Delsarte–Yudin bounds for 76 particles on the sphere S² with the exponential repulsion exp(−5r)

N = 76 classical particles lie on the unit sphere in ℝ³, and r is the chord between two. The energy E sums exp(−5r) over all 2850 pairs, and E₀ is its minimum.

Bounds are rounded outwards (lower ones down, upper ones up). Gaps come from the printed bounds, and shares of the gap are rounded so that they add up.

Write exp(−5r) as f(t), with t = x·y = 1 − r²/2. The zonal polynomials of S² are P₁ = t, P₂ = (3t² − 1)/2, P₃ = (5t³ − 3t)/2, P₄ = (35t⁴ − 30t² + 3)/8, P₅ = (63t⁵ − 70t³ + 15t)/8, P₆ = (231t⁶ − 315t⁴ + 105t² − 5)/16, P₇ = (429t⁷ − 693t⁵ + 315t³ − 35t)/16, … By the addition theorem, each structure factor S_k = 1 + (1/38) Σ_pairs P_k(t) is a sum of squares. For h = Σ c_k P_k,
E = 2888 c₀ − 38 h(1) + Σ_pairs (f − h) + 38 Σ_(k≥1) c_k S_k,
so E₀ ≥ 2888 c₀ − 38 h(1) if h ≤ f and c₁, c₂, … ≥ 0.

Where should h touch f? The uniform moments are ⟨t^j⟩ = 0, 1/3, 0, 1/5, 0, 1/7, 0, 1/9, 0, … If S₁ to S_m vanished, a particle's 75 partners would have Σ t^j = 76⟨t^j⟩ − 1 = −1, 73/3, −1, 71/5, −1, 69/7, −1, 67/9, −1, … up to j = m. Rule m, the Gauss or Radau quadrature for these sums, puts w partners at each root t of a polynomial. As f's derivatives are nonnegative, its Hermite interpolant there is an h ≤ f. Each has c_k ≥ 0, and proves E₀ ≥ 38 Σ w f. The last column is the rule's own 1 + Σ w P_(m+1)(t), which no real configuration can make negative. The table skips some m, and its entries are calculated from the unrounded t and w.
m | polynomial | t (w) | f(t) | lower bound | S_(m+1)
1 | 75t + 1 | −0.013 (75) | 0.0008103 | 2.3 | −36
2 | (t + 1)(111t − 35) | −1 (18.74), 0.315 (56.26) | 4.540×10⁻⁵, 0.002877 | 6.1 | −40
3 | 108t² + 3t − 35 | −7/12 (37.46), 5/9 (37.54) | 0.0001367, 0.008968 | 12.9 | −28
4 | (t + 1)(175t² − 64t − 35) | −1 (8.32), −0.300 (38.38), 0.666 (28.3) | 4.540×10⁻⁵, 0.0003149, 0.01680 | 18.5 | −29
6 | (t + 1)(280t³ − 105t² − 120t + 21) | −1 (4.67), −0.582 (24.58), 0.162 (29.04), 0.795 (16.7) | 4.540×10⁻⁵, 0.0001371, 0.001544, 0.04079 | 27.73 | −23
7 | 525t⁴ + 35t³ − 435t² − 15t + 42 | −0.864 (12.98), −0.352 (24.35), 0.317 (24.38), 0.832 (13.29) | 6.424×10⁻⁵, 0.0002690, 0.002895, 0.05501 | 30.73 | −19
11 | 4620t⁶ + 693t⁵ − 5985t⁴ − 630t³ + 1890t² + 105t − 85 | −0.934 (6.32), −0.671 (13.32), −0.260 (17.29), 0.204 (17.33), 0.618 (13.54), 0.894 (7.21) | 5.356×10⁻⁵, 0.0001072, 0.0003568, 0.001821, 0.01264, 0.09981 | 35.333 | −12
14 | degree 8 | −1 (1.1), −0.896 (6.51), …, 0.383 (12.99), 0.691 (10.11), 0.905 (6) | 4.540×10⁻⁵, 5.908×10⁻⁵, …, 0.003878, 0.01958, 0.1127 | 35.8324 | −3.6
15 | degree 8 | −0.969 (3.03), −0.837 (6.97), …, 0.396 (12.52), 0.694 (9.9), 0.905 (5.96) | 4.909×10⁻⁵, 6.888×10⁻⁵, …, 0.004099, 0.02001, 0.1131 | 35.8433 | 6.8
At m = 16, the rule has a root outside (−1, 1). Rule 15 has S₁₇ = 15, S₁₈ = −6.5, S₁₉ = −3.7, S₂₀ = 2.0, S₂₁ = −1.5.

For an explicit h of degree 6, round the nodes to −1, −0.6, −0.6, 0.2, 0.2, 0.8, 0.8 (doubled where h is tangent). Calculated unrounded and shown to 5 decimals, f's divided differences are
order 0: 0.00005, 0.00013, 0.00013, 0.00179, 0.00179, 0.04233, 0.04233
order 1: 0.00021, 0.00036, 0.00208, 0.00708, 0.06756, 0.33464
order 2: 0.00038, 0.00214, 0.00626, 0.1008, 0.44513
order 3: 0.00147, 0.00515, 0.06753, 0.57389
order 4: 0.00307, 0.04456, 0.36168
order 5: 0.02305, 0.22652
order 6: 0.11304
h = 0.00005 + 0.00021(t + 1) + 0.00038(t + 1)(t + 0.6) + 0.00147(t + 1)(t + 0.6)² + 0.00307(t + 1)(t + 0.6)²(t − 0.2) + 0.02305(t + 1)(t + 0.6)²(t − 0.2)² + 0.11304(t + 1)(t + 0.6)²(t − 0.2)²(t − 0.8)
= −0.00018 + 0.01038t + 0.00968t² − 0.06081t³ − 0.03683t⁴ + 0.13609t⁵ + 0.11304t⁶
= 0.01183 + 0.03222 P₁ + 0.03923 P₂ + 0.03616 P₃ + 0.02681 P₄ + 0.01728 P₅ + 0.00783 P₆.
Here f − h = (t + 1)(t + 0.6)²(t − 0.2)²(t − 0.8)² f⁽⁷⁾(ξ)/5040 ≥ 0, h(1) = 0.1714 and E₀ ≥ 27.6.

Rule 15 violates S₁₈ ≥ 0. Linear programs go further, with h ≤ f proved in interval arithmetic.
degree | k > 15 held at S_k ≈ 0 | nearest shells t (w) with w ≥ 0.01, uncertified | lower bound | next S_k ≤ −0.002 (k ≤ 40) | seconds
18 | 18 | 0.397 (12.44), 0.694 (9.87), 0.905 (5.96) | 35.8441 | S₁₉ = −10 | 0.1
19 | 18, 19 | 0.402 (12.14), 0.695 (9.8), 0.905 (5.95) | 35.8462 | S₂₀ = −9.1 | 0.1
20 | 18, 19, 20 | 0.414 (11.29), 0.697 (9.68), 0.905 (5.93) | 35.8487 | S₂₁ = −9.0 | 0.2
21 | 18, 19, 20, 21 | 0.443 (8.52), 0.699 (9.46), 0.905 (5.92) | 35.8518 | S₂₂ = −7.8 | 0.1
40 | 18, 19, 20, 21, 22, 23, 24, 25, 26, 27, 30, 31, 35, 36, 37, 38, 39, 40 | 0.641 (5.11), 0.724 (5.61), 0.906 (5.83) | 35.8622 | – | 0.3

The best of 1000 numerical descents has, numerically, the point group C2, 38 kinds of site and the Delaunay coordinations 5 (×12), 6 (×64), with t from −1 to 0.922. Its verified energy gives 35.8622 ≤ E₀ ≤ 35.9314. Random positions average 56.97, so the correlation energy (the amount that the upper bound saves) is 21.04. Relative to the correlation energy, the gap is 160% at degree 1, 142% at 2, 109% at 3, 83% at 4, 39% at 6, 25% at 7, 2.8% at 11, 0.47% at 14, 0.42% at 15, 0.41% at 18, 0.40% at 19, 0.39% at 20, 0.38% at 21 and 0.33% at 40.

Of the remaining gap of 0.0692, Σ (f − h) supplies 33.7% (all shares are uncertified, and from unrounded values). Here the trial's pairs are assigned to the relaxed optimum's nearest shell in t, for the first 7 of 18:
r | partners, relaxed | partners, trial | share of gap
0.434 | 5.83 | 5.84 | 30.8%
0.742 | 5.61 | 5.42 | 2.6%
0.847 | 5.11 | 5.58 | 0.2%
1.066 | 0.81 | 2.92 | under 0.1%
1.101 | 9.27 | 6.32 | under 0.1%
1.225 | 3.83 | 4.87 | under 0.1%
1.364 | 2.49 | 3.53 | under 0.1%
The S_k supply 66.3%, with 21.8% from those that the next table leaves out. Forbidding P_k at degree 40 adds the last column to the relative gap. A 0 means zero within the solvers' tolerance.
k | c_k | relaxed S_k | trial S_k | share of gap | loss
1 | 0.0460 | 0 | 4.4×10⁻¹⁰ | under 0.1% | 168%
2 | 0.0599 | 0 | 6.2×10⁻⁵ | 0.2% | 152%
11 | 0.00523 | 0 | 0.023 | 6.6% | 4.0%
12 | 0.00292 | 0 | 0.033 | 5.3% | 2.1%
13 | 0.00144 | 0 | 0.025 | 2.0% | 0.96%
14 | 0.000580 | 0 | 0.15 | 4.8% | 0.21%
15 | 0.000151 | 0 | 2.8 | 23.2% | 0.011%
16 | 0 | 13 | 7.8 | 0% | 0
17 | 0 | 1.1 | 1.4 | 0% | 0
18 | 6.12×10⁻⁵ | 0 | 0.73 | 2.4% | 0.043%

No slack term can exceed the gap, so a ground state has every r ≥ 0.19 (by interval bounds on the last f − h; the trial's least is 0.396) and S₁ ≤ 0.0692/(38c₁) ≤ 0.040, or |Σx| ≤ 1.8.